Stretching zero-point energy of trichlorostannane

Consider the 4 bonds of trichlorostannane (SMILES [Cl][SnH]([Cl])[Cl]), leaving out all other motion: 1, 2 and 3 are Sn–Cl (2.349 Å, a = 1.39 Å⁻¹); 4 is Sn–H (1.708 Å, a = 1.33 Å⁻¹). With Δrᵢ a bond's extension and aᵢ its Morse parameter, let xᵢ = aᵢΔrᵢ ∈ ℝ, pᵢ = −i∂/∂xᵢ and yᵢ = 1 − exp(−xᵢ). Wilson's kinetic matrix and B3LYP/def2-SVP force constants, rounded and without couplings under 0.4%, give symmetric matrices g and f. In cm⁻¹, H = p·gp + y·fy, with

p·gp = 1.2(p₁² + p₂² + p₃²) + 29.8p₄² − 0.17(p₁p₂ + p₁p₃ + p₂p₃) − 0.19(p₁p₄ + p₂p₄ + p₃p₄),
y·fy = 30100(y₁² + y₂² + y₃²) + 31700y₄² + 1500(y₁y₂ + y₁y₃ + y₂y₃).

Bound its lowest eigenvalue E. All claims are about this model, not about experiment.

Bounds, including any figure marked "at least", are rounded outwards (lower ones down, upper ones up); within lower bounds, ε and d·η/2 are rounded up, and the bonds' energies down, while the full N is shrunk slightly. The percentages below come from the printed numbers.

Uncoupled, each bond would be a Morse oscillator with energy √(gᵢᵢfᵢᵢ) − gᵢᵢ/4, in all 3·189.753 + 964.486 = 1533.745. Since |2gᵢⱼpᵢpⱼ| ≤ ε(gᵢᵢpᵢ² + gⱼⱼpⱼ²) for ε = |gᵢⱼ|/√(gᵢᵢgⱼⱼ), and likewise for f, paying for the cross terms leaves the shares (0.842, 0.842, 0.842, 0.952) of the gᵢᵢ and (0.95, 0.95, 0.95, 1) of the fᵢᵢ. So E ≥ 3·169.72 + 941.23 = 1450.39, and with one quantum in bond 1 the next level is at least 1788.32.

Completing a square with any vector field F(x) gives p·gp ≥ div F − F·g⁻¹F. Take F = N(y − η) for a matrix N with diagonal d, so that div F = Σdᵢ(1 − yᵢ), and put η = f⁻¹d/2. What remains is a quadratic form, and

E ≥ tr N − d·η/2 whenever f − Nᵀg⁻¹N ⪰ 0.

For N = diag(176.8, 176.8, 176.8, 961) that matrix has the pivots 3760, 3330, 2470, 3.80, and E ≥ 1491.4 − 8.03. The choice N = √(gf) makes the matrix vanish. Its trace is half the sum of the harmonic frequencies 360.7, 388.4, 388.4, 1943.9, which before their rounding is at least 1540.6854. It has d = (189.59, 189.59, 189.59, 971.93) and η = (0.00300, 0.00300, 0.00300, 0.0153), whose unrounded values give d·η/2 ≤ 8.3030. A rounded version that passes the test exactly is N = [189.58, −4.62, −4.62, −2.61; −4.62, 189.58, −4.62, −2.61; −4.62, −4.62, 189.58, −2.61; −2.61, −2.61, −2.61, 971.92], which gives 1532.357.

From above, take the product of exp(−bᵢ(1 − mᵢ)xᵢ + bᵢyᵢ), with b = (158.4, 158.4, 158.4, 32.62) and means ⟨y⟩ = m = (0.00301, 0.00301, 0.00301, 0.0153). Its energy is 762.86 (kinetic) + 762.64 (variances) + 8.28 (m·fm). Ritz's method multiplies it by polynomials in y. Each distance below is to the best opposite bound, 1532.384105 or 1532.384111, relative to the anharmonic correction 8.3030.

method | bound | distance | time
N diagonal | ≥ 1483.37 | 590% | 20 ms
N full (16 entries) | ≥ 1532.3824 | 0.021% | 6 ms
degree 0 (1 function) | ≤ 1533.8 | 17% | 20 ms
degree 2 (15 functions) | ≤ 1532.3932 | 0.11% | 20 ms
degree 4 (70 functions) | ≤ 1532.384182 | 0.00093% | 30 ms
degree 6 (210 functions) | ≤ 1532.384111 | 7.2×10⁻⁵% | 50 ms

Temple's inequality, with the variance 0.001412 at degree 6 and the next level's bound 1788.32, gives E ≥ 1532.384105. That beats the full N. So 1532.384105 ≤ E ≤ 1532.384111 for trichlorostannane, and the uncoupled value is too high by at least 1.3.

Forcing some entries of N to zero, and maximizing its trace again, shows what the 2 kinds of pair with the largest |NᵢⱼNⱼᵢ| are worth; the loss is the fall in the lower bound. Couplings are relative to the geometric mean of the diagonal, and the correlation of the y's is the Ritz state's.

pairs | bonds | in g | in f | correlation | loss
(1,2) (1,3) (2,3) | Sn–Cl, Sn–Cl | −0.071 | 0.025 | −0.048 | 28
(1,4) (2,4) (3,4) | Sn–Cl, Sn–H | −0.016 | 0 | −0.006 | 12

For other masses, recalculate the full N, and the Ritz value at degree 6 with b and m adapted to the new g. A deuteron on bond 4 makes g₄₄ = 15.02 and 1254.1081 ≤ E ≤ 1254.1098.

Gaps and ratios use the printed bounds unless stated. Intermediate decimals and uncertified values are each rounded from full precision. The final lower bound is from Temple's inequality. The rounded N that is printed proves less.